A one-dimensional cluster A₅B with contact forces

The real line holds five bosons A of mass 5 and one particle B of mass 2. H = Σpᵢ²/2mᵢ + Σgᵢⱼδ(xᵢ − xⱼ) over 15 pairs (ħ = 1), where g(AA) = −3 and g(AB) = −2. Is A₅B stable, and where is the bottom E of its spectrum?

Decimal bounds, including those on the margin of stability, are rounded outwards (lower ones down, upper ones up). Percentages come from the printed bounds.

A pair of reduced mass μ has the cusp exp(−κ|x|), with κ = −μg: κ(AA) = 3 × 5/2 = 15/2 and κ(AB) = 2 × 10/7 = 20/7. So A₂ is bound at −½ × 15/2 × 3 = −45/4 and AB is bound at −½ × 20/7 × 2 = −20/7.

Hall–Post: the internal kinetic energy is the sum of the pairs' relative ones with weights (mᵢ + mⱼ)/27, and each weight divides that pair's energy. That gives E ≥ −10 × (45/4)/(10/27) − 5 × (20/7)/(7/27) = −70335/196 ≥ −358.8521.

Barta: E is at least the least Hψ/ψ of any positive ψ. The product ψ of the 15 cusps cancels every δ, and decays in each gap at the rate a = Σκ of the pairs spanning it. With vᵢ = −∂ᵢ ln ψ/mᵢ, the three orderings up to reflection have
ordering | a | v | Hψ/ψ = −Σ½mv² | probability
AAAAAB | 230/7, 355/7, 375/7, 290/7, 100/7 | −46/7, −25/7, −4/7, 17/7, 38/7, 50/7 | −5290/49 − 3125/98 − 40/49 − 1445/98 − 3610/49 − 2500/49 = −13725/49 | 1633/2923
AAAABA | 230/7, 355/7, 375/7, 290/7, 230/7 | −46/7, −25/7, −4/7, 17/7, 30/7, 46/7 | −5290/49 − 3125/98 − 40/49 − 1445/98 − 900/49 − 5290/49 = −13805/49 | 710/2923
AAABAA | 230/7, 355/7, 375/7, 355/7, 230/7 | −46/7, −25/7, −4/7, 10/7, 25/7, 46/7 | −5290/49 − 3125/98 − 40/49 − 100/49 − 3125/98 − 5290/49 = −13845/49 | 580/2923
The least value, in AAABAA, proves E ≥ −13845/49 ≥ −282.5511. The probabilities go as 1/Πa, and averaging gives E ≤ −72775/259 ≤ −280.9845.

The v need not be a gradient. Squaring ∂ᵢ + mᵢvᵢ proves E ≥ −max Σ½mv² whenever the separation speeds of two neighbours, before and after their exchange, add up to at least −2g: 6 for AA and 4 for AB. The optimum rounds to this, with v reversed and negated in mirror images.
ordering | v | Σ½mv²
AAAAAB | −6.58, −3.58, −0.58, 2.42, 5.42, 7.2 | 281.045
AAAABA | −6.57, −3.57, −0.57, 2.43, 4.32, 6.54 | 280.9404
AAABAA | −6.56, −3.56, −0.56, 1.44, 3.55, 6.55 | 280.8881
In AAAAAB, for instance, AA has 2 × 3 = 6 and AB has 1.78 + 2.22 = 4 with AAAABA. Hence E ≥ −281.045.

For an upper bound, let the rate in a gap depend freely on the two groups that it separates: a = 32.8 for A–A₄B, 14.4 for B–A₅, 50.7 for A₂–A₃B, 41.5 for AB–A₄ and 53.6 for A₃–A₂B.
ordering | probability | v | Σ½mv² | contacts Σga
AAAAAB | 0.5561 | −6.56, −3.58, −0.58, 2.42, 5.42, 7.2 | 280.4 | −98.4 − 152.1 − 160.8 − 124.5 − 28.8 = −564.6
AAAABA | 0.2441 | −6.56, −3.58, −0.58, 2.42, 4.35, 6.56 | 281.6 | −98.4 − 152.1 − 160.8 − 83 − 65.6 = −559.9
AAABAA | 0.1998 | −6.56, −3.58, −0.58, 1.45, 3.58, 6.56 | 282.2 | −98.4 − 152.1 − 107.2 − 101.4 − 98.4 = −557.5
The unrounded entries give E ≤ −280.9859, and sums of 3, 8 and 24 such functions, which lack in–out correlation between identical particles, give −280.9867, −280.9867 and −280.9868 (0.64 s).

Against E ≤ −280.9868, relative gaps are 28% for Hall–Post, 0.56% for Barta and 0.00043% for the unrounded v, whose bound is −280.9880 (20 ms). Uncertified, the optimum's multipliers (and the trial state) give probability 0.556 (0.556) to AAAAAB, 0.244 (0.244) to AAAABA and 0.200 (0.200) to AAABAA, while ⟨δ⟩ is 15.61 (15.60) for AA and 9.38 (9.38) for AB.

The same bound on the fragments gives thresholds of −225 for B + A₅, at least −148.9500 for A + A₄B, −1615/14 for AB + A₄, at least −77.3322 for A₂ + A₃B and at least −66.1346 for A₃ + A₂B. So A₅B is stable, by at least 55.9868 and at most 55.9880, against B + A₅.